Lehmann's bounds on three ³Σu⁺ levels of two electrons on six charges 3/2 (line, R = 1.5 bohr)

Two electrons move in the continuum around fixed point charges: X(1), X(2), X(3), X(4), X(5) and X(6) lie on a line in that order, with spacing R, where R = 1.5. In atomic units Ĥ = h₁ + h₂ + 1/r₁₂, with h = −∇²/2 − (3/2)/r_X(1) − (3/2)/r_X(2) − (3/2)/r_X(3) − (3/2)/r_X(4) − (3/2)/r_X(5) − (3/2)/r_X(6). Energies omit the Coulomb energy among the centres, 5·(9/4)/1.5 + 4·(9/4)/3 + 3·(9/4)/4.5 + 2·(9/4)/6 + (9/4)/7.5 = 13.05. The point group is D∞h, of whose rotations about the z axis only multiples of 45° are used to sort the states. In the sector ³Σu⁺ (transforming like z), the levels are E₀ ≤ E₁ ≤ …, with each multiplet counted once. Enclose the lowest few together.

Energy bounds are rounded outwards (lower ones and ρ down, upper ones up), and certified gaps are rounded up. Heights above E₀ and their percentages come from the printed bounds.

The states of h below −1.71 are counted by the eigenvalues above 1 of its Birman–Schwinger kernel. Expanding that in 2310 Sturmians, with a bound on the rest, shows that eigenvalue number 25 is at most 0.998, so there are only 24: 6×σg + 4×σu + 3×πu + 2×πg + δg + δu. Gaussian orbitals |i⟩ approximate those, and 2×σu + πg + πu + 2×σg more allow for correlation. Bounds on their residuals prove h ≥ Σ eᵢ|i⟩⟨i| − 1.71(1 − P), where P projects on all 32. These are the main ones used below, with their radius about the centre of charge, their mean inverse distance from each kind of centre (which shows where they sit) and their e:

orbital | √⟨r²⟩ | ⟨1/r_X(1)⟩ | ⟨1/r_X(2)⟩ | ⟨1/r_X(3)⟩ | e
1σg | 1.41 | 0.30 | 0.58 | 1.10 | −4.677
1σu | 2.14 | 0.39 | 0.82 | 0.72 | −4.344
2σg | 2.58 | 0.50 | 0.80 | 0.59 | −3.976
2σu | 2.73 | 0.58 | 0.55 | 0.74 | −3.582
3σg | 3.4 | 0.77 | 0.54 | 0.41 | −3.078
3σu | 3.2 | 0.67 | 0.63 | 0.59 | −2.833
4σu | 3.1 | 0.29 | 0.41 | 0.40 | −2.162

Without repulsion a configuration has its bare energy, the sum of its e. A state with an electron outside P is only known to lie above −4.677 − 1.71 = −6.387, a ceiling on every bound from these orbitals. Bazley's projection restores part of the repulsion: by Cauchy–Schwarz, 1/r₁₂ is at least the operator that is (Q r₁₂ Q)⁻¹ on a set Q of configurations and 0 elsewhere, so that replacement lowers every level.

Alone in Q, a configuration is lifted by 1/⟨r₁₂⟩, which is less than its true ⟨1/r₁₂⟩, while the others stay at their bare energies. The lowest few are:

sector | configuration | bare | ⟨r₁₂⟩ | bare + 1/⟨r₁₂⟩ | ⟨1/r₁₂⟩
³Σu⁺ | 1σg 1σu | −4.677 − 4.344 = −9.021 | 2.887 | −8.67 | 0.406
³Σu⁺ | 1σu 2σg | −4.344 − 3.976 = −8.320 | 3.687 | −8.05 | 0.365
³Σu⁺ | 1σg 2σu | −4.677 − 3.582 = −8.259 | 2.779 | −7.90 | 0.450
³Σu⁺ | 2σg 2σu | −3.976 − 3.582 = −7.558 | 4.157 | −7.32 | 0.338
³Σu⁺ | 1σg 3σu | −4.677 − 2.833 = −7.510 | 3.143 | −7.19 | 0.421
³Σu⁺ | 1σu 3σg | −4.344 − 3.078 = −7.422 | 3.580 | −7.14 | 0.381
³Σu⁺ | 1σg 4σu | −4.677 − 2.162 = −6.839 | 3.210 | −6.53 | 0.364

That projection supplies a ρ ≤ Eₙ. Take the lowest n Ritz functions ψ of K correlated Gaussians, with upper bounds λ and residuals r = (Ĥ − λ)ψ. If their matrix of (Ĥ − x)(Ĥ − ρ) has k negative eigenvalues, then at least k levels lie between x and ρ, so Eₙ₋ₖ > x. That is Lehmann's bound. Even with half its kinetic energy, h is certified to stay above −7.3. So with T the electrons' kinetic energy and any s > 0, Ĥ + c ≥ (T + s)/2 for c = 14.6 + s/2. Dividing the product by Ĥ + c gives a weighted bound, in which (ρ + c)μ takes the place of ‖r‖² when x is near λ, for a certified μ ≥ 2⟨r|(T + s)⁻¹|r⟩. For comparison, "one by one" estimates the gap from applying that to single functions from the top down, each taking as its ρ the better of the result for the level above and Bazley's bound on it.

³Σu⁺ has 8·6 (σg⊗σu) + 4·3 (πu⊗πg) + 1·1 (δg⊗δu) = 61 configurations. With Q made from the lowest orbitals:

orbitals | size of Q | E₀ ≥ | E₁ ≥ | E₂ ≥ | E₃ ≥
2 | 1 | −8.675 | −8.320 | −8.259 | −7.558
3 | 2 | −8.660 | −8.259 | −8.015 | −7.558
4 | 4 | −8.653 | −7.998 | −7.867 | −7.510
7 | 6 | −8.652 | −7.989 | −7.862 | −7.510
11 | 13 | −8.650 | −7.987 | −7.844 | −7.244
18 | 20 | −8.650 | −7.986 | −7.844 | −7.243
24 | 31 | −8.649 | −7.984 | −7.841 | −7.237
29 | 43 | −8.649 | −7.983 | −7.840 | −7.236
32 | 61 | −8.648 | −7.982 | −7.837 | −7.233

Take n = 3, ρ = −7.233, s = 2 and c = 15.6. In brackets is each Ritz value's gap to its weighted lower bound, with both rounded outwards:

K | λ₀ | λ₁ | λ₂ | seconds
12 | −8.561 (1.552) | −7.861 (1.701) | −7.697 (1.437) | 0.4
24 | −8.610 (0.289) | −7.924 (0.795) | −7.771 (0.847) | 1
48 | −8.627 (0.063) | −7.949 (0.174) | −7.799 (0.255) | 2.8
96 | −8.6308 (0.0095) | −7.955 (0.031) | −7.806 (0.047) | 10
192 | −8.6313 (0.0013) | −7.9560 (0.0037) | −7.8080 (0.0056) | 38
384 | −8.63146 (0.00013) | −7.95616 (0.00040) | −7.80814 (0.00058) | 140

At K = 384, the certified gaps compare with the estimates from the matrix's diagonal alone:

level | ‖r‖²/(ρ − λ) | unweighted gap | μ(ρ + c)/(ρ − λ) | weighted gap | one by one
E₀ | 0.127/1.39846 ≈ 0.091 | 0.091 | 1.99×10⁻⁵·8.367/1.39846 ≈ 0.00012 | 0.00013 | 0.00023
E₁ | 0.131/0.72316 ≈ 0.18 | 0.19 | 3.39×10⁻⁵·8.367/0.72316 ≈ 0.00039 | 0.00040 | 0.0018
E₂ | 0.133/0.57514 ≈ 0.23 | 0.24 | 3.94×10⁻⁵·8.367/0.57514 ≈ 0.00057 | 0.00058 | 0.00057

level | leading configurations (uncertified) | best enclosure | height above E₀
E₀ | 1σg 1σu 96% | [−8.63159, −8.63146] | —
E₁ | 1σu 2σg 88%, 1σg 2σu 5% | [−7.95656, −7.95616] | [0.67490, 0.67543] (±0.039%)
E₂ | 1σg 2σu 90%, 1σu 2σg 5% | [−7.80872, −7.80814] | [0.82274, 0.82345] (±0.043%)